Eight strictly correlated electrons in a power-law cloud with a dome-shaped core

In continuous three-dimensional space, eight electrons have a density ρ that is the sum of a part ∝ (1 − r²/4) for r < 2, holding 2, and a part ∝ (1 + r²/36)⁻⁵, holding 6. Pairs at distance d repel with w = 1/d. V is the least mean repulsion of any plan, a joint distribution of the 8 positions with density ρ.

Bounds on V are rounded outwards (lower ones down, upper ones up), and percentages come from the printed numbers unless stated otherwise.

A first bound uses only ∫r²ρ = 2·(12/7) + 6·21.6 = 4656/35. As Σ_{i<j} d² = 8Σ|r_i|² − |Σr_i|², the mean d² of the 28 pairs is at most (2/7)·(4656/35) ≈ 38.0, and since w is falling and convex in d², V is at least 28 times w at that d²: V ≥ 4.54.

Upper bounds. The mean number N(r) within r is 1, 2, … at r = 1.16, 1.57, 2.11, 2.90, 3.67, 4.57, 5.93. Cut ρ into 1600 thin shells of equal weight, deal them into 200 equally likely configurations, optimize each one's angles and rotate it at random. Placing electrons at N(r) = t, 1 + t, 2 + t, … for 0 < t < 1 gives V ≤ 6.3913, the zigzag t, 2 − t, 2 + t, 4 − t, 4 + t, … gives 6.3542, and annealing the deal gives 6.3468 (4 s).

Lower bounds. Suppose w ≥ g = u(r) + u(r′) + Σ_{l≤L} K_l(r, r′) P_l(cos θ) at all radii and mutual angles θ, where each kernel K_l is positive semidefinite. Summed over all pairs and self-pairs, its term is a sum of squared multipole moments, which average at least those of ρ (zero for l > 0). So V ≥ 7∫ρu + ½∬ρρK₀ − ½Σ∫ρK_l(r, r). A semidefinite program finds g in 18 radial splines, and interval arithmetic checks it everywhere, lowering it slightly where needed. Gaps to the best plan are relative to its repulsion:
L | unknowns | V ≥ | gap | time | g at r = r′ = 2.9
0 | 171 | 5.1192 | 19% | 5 s | 0.172
1 | 342 | 6.2523 | 1.5% | 9 s | 0.240 + 0.090 cos θ
2 | 513 | 6.3412 | 0.088% | 11 s | 0.260 + 0.121 cos θ + 0.033 P₂
3 | 684 | 6.3413 | 0.087% | 16 s | 0.260 + 0.121 cos θ + 0.033 P₂
4 | 855 | 6.3414 | 0.085% | 14 s | 0.260 + 0.121 cos θ + 0.033 P₂
Terms of g under 0.0005 in size are left out.

So 6.3414 ≤ V ≤ 6.3468. What follows is uncertified. In the best plan, multipole fluctuations account for 2% of the unrounded gap (l = 0), 4% (l = 1) and 6% (l = 2). The rest is any other l, w − g on the plan's pairs, and discretization.

The bound's derivative approximates the Kantorovich potential v = δV/δρ; a trap −v would balance the repulsion. The last three columns are averages over the best plan, for an electron at r and for the count within r:
r | N(r) | ρ | v − v(9) | r² × outward force | distance to nearest neighbour | count's variance
0.65 | 0.20 | 0.17 | 1.93 | 0.14 | 2.2 | 0.16
0.96 | 0.60 | 0.15 | 1.82 | 0.37 | 2.1 | 0.24
1.3 | 1.31 | 0.11 | 1.67 | 0.75 | 2.1 | 0.22
1.6 | 2.08 | 0.079 | 1.54 | 1.14 | 2.2 | 0.66
2 | 2.88 | 0.021 | 1.36 | 1.71 | 2.3 | 0.22
2.6 | 3.60 | 0.015 | 1.13 | 2.50 | 2.8 | 0.24
3.2 | 4.40 | 0.010 | 0.925 | 3.20 | 3.2 | 0.28
3.8 | 5.16 | 0.0067 | 0.752 | 3.82 | 3.5 | 0.35
4.5 | 5.94 | 0.0039 | 0.585 | 4.39 | 4.1 | 0.64
5.3 | 6.61 | 0.0020 | 0.429 | 4.88 | 4.8 | 0.26
6.9 | 7.40 | 0.00053 | 0.199 | 5.57 | 6.1 | 0.24
9 | 7.80 | 9.9×10⁻⁵ | 0 | 6.09 | 8.1 | 0.16

How closely the rounded series for g follow w at r = r′ = 2.9:
θ | w | L = 1 | L = 2 | L = 4
15° | 1.321 | 0.327 | 0.407 | 0.407
30° | 0.666 | 0.318 | 0.385 | 0.385
45° | 0.451 | 0.304 | 0.354 | 0.354
60° | 0.345 | 0.285 | 0.316 | 0.316
75° | 0.283 | 0.263 | 0.278 | 0.278
90° | 0.244 | 0.240 | 0.244 | 0.244
105° | 0.217 | 0.217 | 0.215 | 0.215
120° | 0.199 | 0.195 | 0.195 | 0.195
150° | 0.178 | 0.162 | 0.176 | 0.176
180° | 0.172 | 0.150 | 0.172 | 0.172

Each program's dual is a relaxed pair distribution. In any plan 8 + 2⟨Σ_{i<j} P_l(cos θ)⟩ is a mean square, but these distributions need to keep it nonnegative only for l ≤ L:
l | L = 1 | L = 2 | L = 4 | plan
1 | 0.3 | 0.04 | 0.04 | 0.004
2 | −15 | 2.1 | 2.0 | 1.7
3 | 17 | −0.5 | 0.5 | 0.006
4 | 21 | 22 | 22 | 19
5 | −0.6 | −2.0 | −0.4 | 0.04
6 | 3 | 14 | 14 | 13

Some of the plan's configurations, as radii and angles from the outermost, with their repulsion before rounding:
10 at 0°, 3.8 at 126°, 3.8 at 122°, 3.7 at 122°, 2.0 at 61°, 2.0 at 60°, 2.0 at 57°, 0.52 at 180°: repulsion 6.33
8.2 at 0°, 4.5 at 129°, 4.3 at 125°, 3.5 at 103°, 2.4 at 78°, 1.7 at 56°, 1.6 at 52°, 0.75 at 180°: repulsion 6.35
7.3 at 0°, 4.7 at 126°, 4.7 at 125°, 3.4 at 100°, 2.4 at 81°, 1.5 at 56°, 1.5 at 55°, 0.90 at 180°: repulsion 6.35
6.6 at 0°, 5.3 at 129°, 4.7 at 120°, 3.1 at 94°, 2.7 at 86°, 1.5 at 60°, 1.3 at 52°, 1.0 at 180°: repulsion 6.36
6.1 at 0°, 5.8 at 130°, 4.6 at 115°, 3.3 at 96°, 2.5 at 84°, 1.6 at 65°, 1.2 at 50°, 1.1 at 180°: repulsion 6.35